Bounds on the magnetization curve of the spin-1/2 Heisenberg antiferromagnet on a four-coordinated tetragonal net, J = (3/4, 1/2, 1)

Spins 1/2 sit on an infinite four-coordinated tetragonal net. Its 3D cell has eight sites (A1 to A8), and A8(0,1,1) is A8 shifted by (0,1,1) cells. Each cell's 16 bonds form three symmetry classes:
class 1, J₁ = 3/4: A1–A2, A1–A3, A2–A5, A3–A5, A4–A6, A4–A8, A6–A7, A7–A8 (making squares)
class 2, J₂ = 1/2: A1–A4, A2–A8(0,1,1), A3–A6(1,1,1), A5–A7(0,1,0) (making dimers)
class 3, J₃ = 1: A1–A5(0,−1,0), A2–A3(−1,0,0), A4–A7(0,1,0), A6–A8(−1,0,0) (making dimers)
H = Σ J Sᵢ·Sⱼ − h Σ Sᶻᵢ counts each bond once, with ħ = 1. Bound the ground-state energy per site e at every h ≥ 0, and the field h* at which all spins become polarized.

Decimal bounds and ranges are rounded outwards (lower ends down, upper ends up), the cone's coefficient of sin²θ up and its highest h down. Gaps come from the rounded bounds.

Let c₁, c₂, c₃ be the mean of ⟨S·S⟩ over each class, and m that of ⟨Sᶻ⟩. Then e = (3/4)c₁ + (1/4)c₂ + (1/2)c₃ − hm. A piece with total spin T has Tᶻ ≤ T, so any rising line under its levels, plotted against T, is an operator inequality in Tᶻ. Averaged over the piece's symmetry copies, it holds for these means in any state. S₁, S₂, … are a piece's spins as listed, and a sum of spins shares its letter with its quantum number.

The bond A1–A2 has levels −3/4, 1/4 at T = 0, 1, so c₁ ≥ max[−3/4, 2m − 3/4].
The bond A1–A4 likewise gives c₂ ≥ max[−3/4, 2m − 3/4].
The bond A1–A5(0,−1,0) likewise gives c₃ ≥ max[−3/4, 2m − 3/4].
(a) On the four-arm star {A1, A2, A3, A4, A5(0,−1,0)}, K = S₂+S₃+S₄+S₅ and T = S₁+K give S₁·K = (1/2)T(T+1) − (1/2)K(K+1) − 3/8. Its lowest level for each T is −1, −3/2, 1 at T = 1/2, 3/2, 5/2, and Tᶻ averages to 5m. So
  2c₁ + c₂ + c₃ ≥ max[−3/2, (25/2)m − 21/4].
(b) On the square {A1, A5, A2, A3} (opposite corners first), K = S₁+S₂, L = S₃+S₄ and T = K+L give K·L = (1/2)T(T+1) − (1/2)L(L+1) − (1/2)K(K+1). Its lowest level for each T is −2, −1, 1 at T = 0, 1, 2, and Tᶻ averages to 4m. So
  4c₁ ≥ max[−2, 4m − 2, 8m − 3].
(c) On the three-arm star {A1, A2, A3, A5(0,−1,0)}, K = S₂+S₃+S₄ and T = S₁+K give S₁·K = (1/2)T(T+1) − (1/2)K(K+1) − 3/8. Its lowest level for each T is −3/4, −5/4, 3/4 at T = 0, 1, 2, and Tᶻ averages to 4m. So
  2c₁ + c₃ ≥ max[−5/4, 8m − 13/4].

Minimizing e under these, with c₁ ≤ 1/4, c₂ ≤ 1/4, c₃ ≤ 1/4 and |m| ≤ 1/2, gives a broken line:
h | optimal c₁, c₂, c₃ | optimal m | e ≥
0 to 1/4 | −1/4, −1/4, −3/4 | 0 | −5/8
1/4 to 3/4 | −3/8, −1/4, −1/2 | 1/8 | −19/32 − (1/8)h
3/4 to 9/4 | −1/3, −5/12, −5/12 | 1/6 | −9/16 − (1/6)h
9/4 to 3 | −1/4, −1/4, −1/4 | 1/4 | −3/8 − (1/4)h
above 3 | 1/4, 1/4, 1/4 | 1/2 | 3/8 − (1/2)h
As e is concave in h, and its slope is at least −1/2, only the corners need proof, each by a positive combination of the inequalities:
  h = 0: e = (1/8)c₃ + (1/4)(2c₁ + c₂ + c₃) + (1/8)(2c₁ + c₃) ≥ −3/32 − 3/8 − 5/32 = −5/8
  h = 1/4: e = (1/8)(c₃ − 2m) + (1/4)(2c₁ + c₂ + c₃) + (1/8)(2c₁ + c₃) ≥ −3/32 − 3/8 − 5/32 = −5/8
  h = 3/4: e = (1/4)(c₃ − 2m) + (1/4)(2c₁ + c₂ + c₃) + (1/4)(c₁ − m) ≥ −3/16 − 3/8 − 1/8 = −11/16
  h = 9/4: e = (1/4)(c₂ − 2m) + (1/2)(c₃ − 2m) + (3/4)(c₁ − m) ≥ −3/16 − 3/8 − 3/8 = −15/16
  h = 3: e = (3/4)(c₁ − 2m) + (1/4)(c₂ − 2m) + (1/2)(c₃ − 2m) ≥ −9/16 − 3/16 − 3/8 = −9/8

Trial states give upper bounds. In the cone state the spins have azimuth 0° at A1, 165° at A2, 180° at A3, 255° at A4, 345° at A5, 75° at A6, 270° at A7, 90° at A8, advancing by 180°, 180° and 0° per cell along the axes, and one polar angle θ. So e ≤ −0.3212 sin²θ + (3/8) cos²θ − (1/2)h cos θ, which is least at cos θ ≈ 0.3591 h, up to 1.
State 1 has each class-1 square at its lowest level with T = Tᶻ = 0: c₁ = −1/2, c₂ = 0, c₃ = 0 and m = 0, so e ≤ −3/8.
State 2 has all spins up: c₁ = 1/4, c₂ = 1/4, c₃ = 1/4 and m = 1/2, so e ≤ 3/8 − (1/2)h.

The pieces are added one at a time below. Gaps are relative to 0.375, the size of the trial energy at h = 0. The last column is what the inequalities allow once e is at most the trial energy, before that is rounded.
h | e ≥ from bonds | with (a) | with (b) | with (c) | e ≤ | gap | m over its saturated value
0 | −1.125 | −0.688 | −0.688 | −0.625 | −0.375 (state 1) | 67% | ≤ 0.50
0.5 | −1.125 | −0.709 | −0.688 | −0.657 | −0.375 (state 1) | 75% | ≤ 0.60
1 | −1.125 | −0.750 | −0.730 | −0.730 | −0.410 (cone) | 85% | ≤ 0.72
1.5 | −1.125 | −0.844 | −0.813 | −0.813 | −0.523 (cone) | 77% | ≤ 0.81
2 | −1.125 | −0.938 | −0.896 | −0.896 | −0.680 (cone) | 58% | 0.06 to 0.89
2.5 | −1.125 | −1.032 | −1.000 | −1.000 | −0.882 (cone) | 31% | 0.22 to 0.98

Above h = 3 the lower bound equals the polarized state's energy, so h* ≤ 3. The cone is lower than that state up to h = 2.784. So 2.784 ≤ h* ≤ 3.000.